A moment hierarchy for spins 5/2 on a triakis octahedron

All 14 sites have spin s = 5/2. H = Σ J Sᵢ·Sⱼ over 36 bonds:
J = 1 on the path 1–2–…–13, 1–4, 1–12, 2–4, 2–6, 2–7, 2–8, 2–12, 2–14, 3–6, 4–6, 4–10, 4–12, 4–13, 5–10, 6–8, 6–9, 6–10, 8–10, 8–11, 8–12, 8–14, 10–12, 10–13, 12–14
It has 7.8×10¹⁰ states and 48 site symmetries. Enclose its ground-state energy E₀.

Bounds are rounded outwards (lower ones down, upper ones up). Gaps and percentages come from the printed bounds.

Luttinger–Tisza. The matrix J has det(x − J) = x⁴(x + 2)⁶(x − 2)³(x − 6). Its lowest eigenvalue is −2 (6-fold), so J + μ ⪰ 0 for μ = 2. Then H + ½Σ μSᵢ² is a sum of squares, and E₀ ≥ −½Σ μ s(s+1) = −½(14×2×8.75) ≥ −122.50. With s² instead, unentangled states have ⟨H⟩ ≥ −87.50.

Or split H into solvable pieces and their symmetry images, and add up the minima. S(A) sums the spins on the sites A:
  0.5 S₂·S(1,3,7,14) ≥ −0.5×(5/2)×(10 + 1) = −13.75 [6 images]
  0.25 S(1,2,4,12)² ≥ 0 [8 images]
Pairs in several pieces get their full J: 2×0.5 = 1 on 1–2, 2–4 (and pairs equivalent by symmetry). Subtract the squares' s(s+1) terms, 8×8.75 = 70. So E₀ ≥ −6×13.75 − 70 = −152.5.

From above, couple spins of sizes a and b to c (a ⊗ b → c), step by step. In a coupled state Sᵢ acts as gᵢS(A) (projection theorem), with g = 1 at first. Joining A to B adds the energy K times the product S(A)·S(B), where K = Σ J gᵢgⱼ over the bonds between them:
  Align S(1,3,5,13) to 10: g = 1/4.
  Align S(2,10) to 5: g = 1/2.
  Align S(6,12) to 5: g = 1/2.
  Align S(7,9,11,14) to 10: g = 1/4.
  S(7,9,11,14) with S₈, 10 ⊗ 5/2 → 15/2: product (63.75 − 110 − 8.75)/2 = −27.5, K = 4×1×(1/4) = 1, energy −27.5; g scales by (110 − 27.5)/63.75 = 22/17 and −5/17.
  S(1,3,5,13) with S₄, 10 ⊗ 5/2 → 15/2: product (63.75 − 110 − 8.75)/2 = −27.5, K = 4×1×(1/4) = 1, energy −27.5; g scales by (110 − 27.5)/63.75 = 22/17 and −5/17.
  S(1,3,4,5,13) with S(7,8,9,11,14), 15/2 ⊗ 15/2 → 15: product (240 − 63.75 − 63.75)/2 = 56.25, K = 0, energy 0; g scales by 1/2 and 1/2.
  S(2,10) with S(6,12), 5 ⊗ 5 → 5: product (30 − 30 − 30)/2 = −15, K = 4×1×(1/2)×(1/2) = 1, energy −15; g scales by 1/2 and 1/2.
  S(1,3,4,5,7,8,9,11,13,14) with S(2,6,10,12), 15 ⊗ 5 → 10: product (110 − 240 − 30)/2 = −80, K = 16×1×(11/68)×(1/4) + 8×1×(−5/34)×(1/4) = 6/17, energy −480/17.
So E₀ ≤ −2×27.5 − 15 − 480/17 = −1670/17, with S = 10.

Matrix-product states of spin 9 keeping 10, 30, 100 and 300 multiplets (47 s) certify E₀ ≤ −98.50, −101.23, −102.56 and −103.01. From below, minimize ⟨H⟩ over moments that obey ⟨O†O⟩ ≥ 0 for O in a growing span of operators, and two commutator conditions that any ground state meets. Quadratics are Sᵢ·Sⱼ, Sᵢ×Sⱼ and the symmetric traceless tensors SᵢᵃSⱼᵇ (also with i = j). Gaps are relative to the best trial energy, −103.01:
  the identity and the 14 spins, which is Luttinger–Tisza with the best μ (7 moments, <0.1 s): E₀ ≥ −122.50, gap 19%
  + quadratics on the 36 bonds (69 moments, 0.1 s): E₀ ≥ −107.96, gap 4.8%
  + quadratics on 87 pairs within distance 2 (145 moments, 0.3 s): E₀ ≥ −106.82, gap 3.7%
  + quadratics on all 91 pairs (145 moments, 0.2 s): E₀ ≥ −106.64, gap 3.5%
  + ⟨[H, Sᵢ·Sⱼ×Sₖ]⟩ = 0 (145 moments, 0.2 s): E₀ ≥ −106.47, gap 3.4%
  + ⟨[O†, [H, O]]⟩ ≥ 0 (145 moments, 0.7 s): E₀ ≥ −106.11, gap 3.0%
  + Sᵢ(Sⱼ·Sₖ) and Sᵢ·Sⱼ×Sₖ on connected sites (1394 moments, 8 s): E₀ ≥ −104.53, gap 1.5%
So −7.467 ≤ E₀/14 ≤ −7.357. Entanglement gains at least −87.5 + 103.01 = 15.51, and the enclosure's width, 1.52, is 9.8% of that.

The quadratics gain 15.86 in reaching −106.64. That bound falls to −109.80 (20% of the gain lost) without Sᵢ·Sⱼ, falls to −121.66 (95% of the gain lost) without Sᵢ×Sⱼ and barely changes without the tensors.

Uncertified mean ⟨Sᵢ·Sⱼ⟩ in the last relaxation (trial state in brackets):
  distance 1: −4.94 (−4.75) on 24 pairs like 1–2, 1.17 (0.92) on 12 pairs like 2–4
  distance 2: 4.71 (5.48) on 12 pairs like 1–3, 3.18 (4.76) on 12 pairs like 1–5, −1.20 (−2.61) on 24 pairs like 1–6, 0.62 (3.37) on 3 pairs like 2–10
  distance 3: 1.67 (4.08) on 4 pairs like 1–9
The pieces' gap of 48% arises as the trial state's unrounded correlations give 0.5 S₂·S(1,3,7,14) ≈ −9.5 against −13.75 and 0.25 S(1,2,4,12)² ≈ 3.0 against 0.

With ⟨H⟩ at most the trial energy, quadratics and commutators certify that in any ground state ⟨Sᵢ·Sⱼ⟩, averaged over the 12 pairs like 2–4, is in [−0.77, 2.96], which leaves its sign open. Likewise 4.6 ≤ S(S+1) ≤ 130.3, so the total spin is between 2 and 10.